Barta's bound for the XY model on a ring of 8 with second-neighbour bonds

For 8 spins 1/2, H = Σ (−SᵢˣSⱼˣ − SᵢʸSⱼʸ) over 16 bonds: 1–2, 1–3, 1–7, 1–8, 2–3, 2–4, 2–8, 3–4, 3–5, 4–5, 4–6, 5–6, 5–7, 6–7, 6–8, 7–8. Bound the lowest energy E with total Sᶻ = 0, and the step from E to the lowest energy with Sᶻ = 1.

Bounds are rounded outwards (lower ones down, upper ones up) unless marked “about”, and the stars' minima are rounded down. Errors and the step's range come from the printed bounds.

Every exchange element is −1/2, though the graph has odd loops, so E ≥ min Hψ/ψ for any ψ > 0 on the 70 configurations with 4 spins down. If a counts antiparallel bonds, ψ = 1 has Hψ/ψ = −0.5a. As a is at most 12 and averages 16×2×4×4/(8×7) = 64/7, −6 ≤ E ≤ −4.571.

Take ψ = tᵃ with t = 1.11. Exchanging an antiparallel bond's spins adds −½t^(the change in a) to the diagonal energy. The worst configuration at each a:
a | configurations | down spins of the worst | Hψ/ψ
12 | 4 | {1,2,5,6} | −½(12t⁻²) ≥ −4.870
10 | 40 | {1,2,4,6} | −½(t² + 6 + 3t⁻²) ≥ −4.834
8 | 18 | {1,3,5,7} | −½(8t²) ≥ −4.929
6 | 8 | {1,2,3,4} | −½(4t⁴ + 2t²) ≥ −4.269
So E ≥ −4.929. Raising t worsens the row a = 8, and lowering it a = 12. Numerically, those values of a hold 18% and 11% of the true state's weight.

For comparison, a star of d bonds with Sᶻ = m has its lowest level at −Δ/4 − ½√((d+1)²/4 + (Δ² − 1)m²) if |m| ≤ (d − 1)/2, where Δ = 0 is the zz coupling. Its polarized states, at Δd/4, lie higher. H is half the sum of the stars of 4 bonds around every site, with the minima −½√(2.5² − 1×0.5²), so E ≥ ½(−8×1.225) = −4.9.

The eigenvector certifies −4.71832 ≤ E ≤ −4.71831. Barta's and Rayleigh's bounds, each optimized, with parameters counted after symmetry and errors relative to that upper end:
  tᵃ (1 parameter): −4.899 (3.8%) and −4.7155 (0.060%)
  a factor per bond (2 parameters): −4.804 (1.8%) and −4.71784 (0.010%)
  + pairs at distance 2 (3 parameters): −4.745 (0.57%) and −4.71798 (0.0070%)
Rayleigh's best t is about 1.139, and at its unrounded value Barta's bound is about −5.2.

With 3 spins down, such functions give [−4.427, −4.41296]. So by them alone the step lies between −4.427 + 4.71798 = 0.29098 and −4.41296 + 4.745 = 0.33204. That sector's eigenvector certifies [−4.41304, −4.41303], and the two eigenvectors narrow the difference to [0.30527, 0.30529].